Ground-state bootstrap of coupled anharmonic modes

On the whole of ℝ³, with ħ = 1, H = ½(p_x² + p_y² + p_z²) + V and
  V = −0.5x² + 0.25x⁴ + 0.1y⁴ + 2z² + 0.5z⁴ + 0.5xz + 0.5yz.
Bound the ground energy E₀ on both sides.

Bounds, including derived ones, are rounded outwards (lower ones down, upper ones up). Widths, growth factors and percentages come from the printed numbers, and keep two significant digits.

The ground state is invariant under (x, y, z) → (−x, −y, −z). The partial derivatives of V are
  V_x = x³ − x + 0.5z
  V_y = 0.4y³ + 0.5z
  V_z = 2z³ + 0.5x + 0.5y + 4z
Stationarity, ⟨[H, O]⟩ = 0, gives
  O = xp_x: ⟨p_x²⟩ = ⟨x⁴⟩ − ⟨x²⟩ + 0.5⟨xz⟩
  O = yp_y: ⟨p_y²⟩ = 0.4⟨y⁴⟩ + 0.5⟨yz⟩
  O = zp_z: ⟨p_z²⟩ = 2⟨z⁴⟩ + 0.5⟨xz⟩ + 0.5⟨yz⟩ + 4⟨z²⟩
  O = xp_y − yp_x: −⟨x³y⟩ + 0.4⟨xy³⟩ + ⟨xy⟩ + 0.5⟨xz⟩ − 0.5⟨yz⟩ = 0
  O = xp_z − zp_x: −⟨x³z⟩ + 2⟨xz³⟩ + 0.5⟨x²⟩ + 0.5⟨xy⟩ + 5⟨xz⟩ − 0.5⟨z²⟩ = 0
So E₀ = ⟨ε⟩, with ε = 0.75x⁴ + 0.3y⁴ + 1.5z⁴ − x² + xz + yz + 4z².

Every state has ⟨O†O⟩ ≥ 0, and the ground state also has ⟨O†[H, O]⟩ ≥ 0, as O cannot lower its energy. For O = ∂_x + W, with a polynomial W, these are ⟨P⟩ ≥ 0 and ⟨N⟩ ≥ 0, where
  P = xV_x + W² − W_x, N = ½V_xx − 2WV_x + 0.5|∇W|², and likewise in the other variables.

From below:
  O = ∂_x + 0.4x + 0.2z: P₁ = x⁴ − 0.84x² + 0.66xz + 0.04z² − 0.4
  O = ∂_y + 0.6y + 0.2z: P₂ = 0.4y⁴ + 0.36y² + 0.74yz + 0.04z² − 0.6
  O = ∂_z + 0.2x + 0.2y + 2.1z: P₃ = 2z⁴ + 0.04x² + 0.08xy + 1.34xz + 0.04y² + 1.34yz + 8.41z² − 2.1
  ε − 0.5P₁ − 0.5P₂ − 0.5P₃ = 0.25x⁴ + 0.1y⁴ + 0.5z⁴ − 0.6x² − 0.04xy − 0.2y² − 0.04yz − 0.245z² + 1.55
This equals 0.98 + vᵀGv, where the positive pivots of G's Gaussian elimination show that it is a sum of squares:
  v = (z², yz, y², xy, x², 1), G = [0.5, 0, −0.02, 0, 0, −0.1225; 0, 0.04, 0, 0, 0, −0.02; −0.02, 0, 0.1, 0, −0.01, −0.1; 0, 0, 0, 0.02, 0, −0.02; 0, 0, −0.01, 0, 0.25, −0.3; −0.1225, −0.02, −0.1, −0.02, −0.3, 0.57], pivots ≈ 0.50, 0.040, 0.099, 0.020, 0.25, 0.012
Hence E₀ ≥ 0.98.

From above:
  O = ∂_x + 1.99x − 0.002y + 0.024z: N₄ = −3.98x⁴ + 0.004x³y − 0.048x³z + 5.48x² − 0.004xy − 1.942xz + 0.002yz − 0.024z² + 1.48034
  O = ∂_y − 0.002x + 1.26y + 0.071z: N₅ = 0.0016xy³ − 1.008y⁴ − 0.0568y³z + 0.002xz + 0.6y² − 1.26yz − 0.071z² + 0.7963225
  O = ∂_z + 0.024x + 0.071y + 2.4z: N₆ = −0.096xz³ − 0.284yz³ − 9.6z⁴ − 0.024x² − 0.095xy − 2.592xz − 0.071y² − 2.968yz − 16.2z² + 4.8828085
  −ε − 0.19N₄ − 0.39N₅ − 0.24N₆ = 0.0062x⁴ − 0.00076x³y + 0.00912x³z − 0.000624xy³ + 0.02304xz³ + 0.09312y⁴ + 0.022152y³z + 0.06816yz³ + 0.804z⁴ − 0.03544x² + 0.02356xy − 0.00972xz − 0.21696y² + 0.20334yz − 0.07975z² − 1.763704415
This equals −2.1 + vᵀGv:
  v = (z², yz, y², xz, xy, x², 1), G = [0.804, 0.03408, −0.07, 0.01152, −0.01, −0.02, −0.039875; 0.03408, 0.14, 0.011076, 0.01, 0.01, −0.01, 0.10167; −0.07, 0.011076, 0.09312, −0.01, −0.000312, −0.003, −0.10848; 0.01152, 0.01, −0.01, 0.04, 0.01, 0.00456, −0.00486; −0.01, 0.01, −0.000312, 0.01, 0.006, −0.00038, 0.01178; −0.02, −0.01, −0.003, 0.00456, −0.00038, 0.0062, −0.01772; −0.039875, 0.10167, −0.10848, −0.00486, 0.01178, −0.01772, 0.336295585], pivots ≈ 0.80, 0.14, 0.086, 0.038, 0.0028, 0.0037, 0.017
Hence E₀ ≤ 2.1.

Give weight 1 to x, y and z and weight 2 to each momentum. Both conditions, for all O up to a total weight, and stationarity, for products of two such O, form a semidefinite program in the moments. Its least and greatest ⟨H⟩ bound E₀, and its duals are checked exactly. The width between the bounds is relative to the zero-point energy, E₀ − min V ≈ 1.83.

constraints | free moments | lower | upper | width | seconds
⟨V⟩ with position moments only | 21 | −0.3190 | none | — | 0.02
weight 2, without ⟨O†[H, O]⟩ ≥ 0 | 18 | 1.06 | none | — | 0.03
weight 2 (13 operators) | 18 | 1.06 | 1.92 | 0.47 | 0.03
weight 3 (32 operators) | 52 | 1.5038 | 1.606 | 0.056 | 0.3
weight 4 (71 operators) | 109 | 1.512848 | 1.5178 | 0.0027 | 3
weight 5 (140 operators) | 225 | 1.51291307 | 1.512927 | 7.6×10⁻⁶ | 48

Trial states give E₀ ≤ 1.537 (Hartree product) and E₀ ≤ 1.51291351 (24 oscillator states a variable). The bootstrap's upper bound passes the first at weight 4.

With constraints left out at weight 4, each bound's distance from the opposite end of the best interval, [1.51291307, 1.51291351], grows by the factor in brackets:

restriction | lower | upper
momenta appear in no product | 1.499 (×210) | 1.89 (×77)
no product of two momenta | 1.51227 (×9.8) | 1.5187 (×1.2)
⟨O†O⟩ only without momenta | 1.15 (×5500) | 1.65 (×28)
no O of weight 4 acts on x | 1.5050 (×120) | 1.591 (×16)
no O of weight 4 acts on y | 1.5117 (×19) | 1.530 (×3.5)

The same constraints bound other means. The further columns are uncertified.

mean of | certified at weight 4 | a loose optimum at weight 2, without ⟨O†[H, O]⟩ ≥ 0 | Hartree product state
x² | [0.669, 0.686] | 1.228 | 0.67
y² | [0.6339, 0.6362] | 0.91 | 0.62
z² | [0.22542, 0.22563] | 0.26 | 0.22
xz | [−0.0520, −0.0501] | −0.13 | 0 within 10⁻⁴
yz | [−0.04736, −0.04692] | −0.094 | 0 within 10⁻⁴
x⁴ | [1.112, 1.135] | 1.507 | 1.09
p_x² | [0.4177, 0.4254] | 0.22 | 0.42

The loose optimum has ⟨x⁴⟩/⟨x²⟩² = 1.00, as if |x| took a single value, while the true ratio is in [2.36, 2.54]. The variance of z is at least 0.225, so the dipole sum rule makes its polarizability at least 4 × 0.225² ≥ 0.202. A Gaussian with variances 0.58, 0.59 and 0.22 gives E₀ ≤ 1.5749, above the best upper bound by 3.4% of the zero-point energy.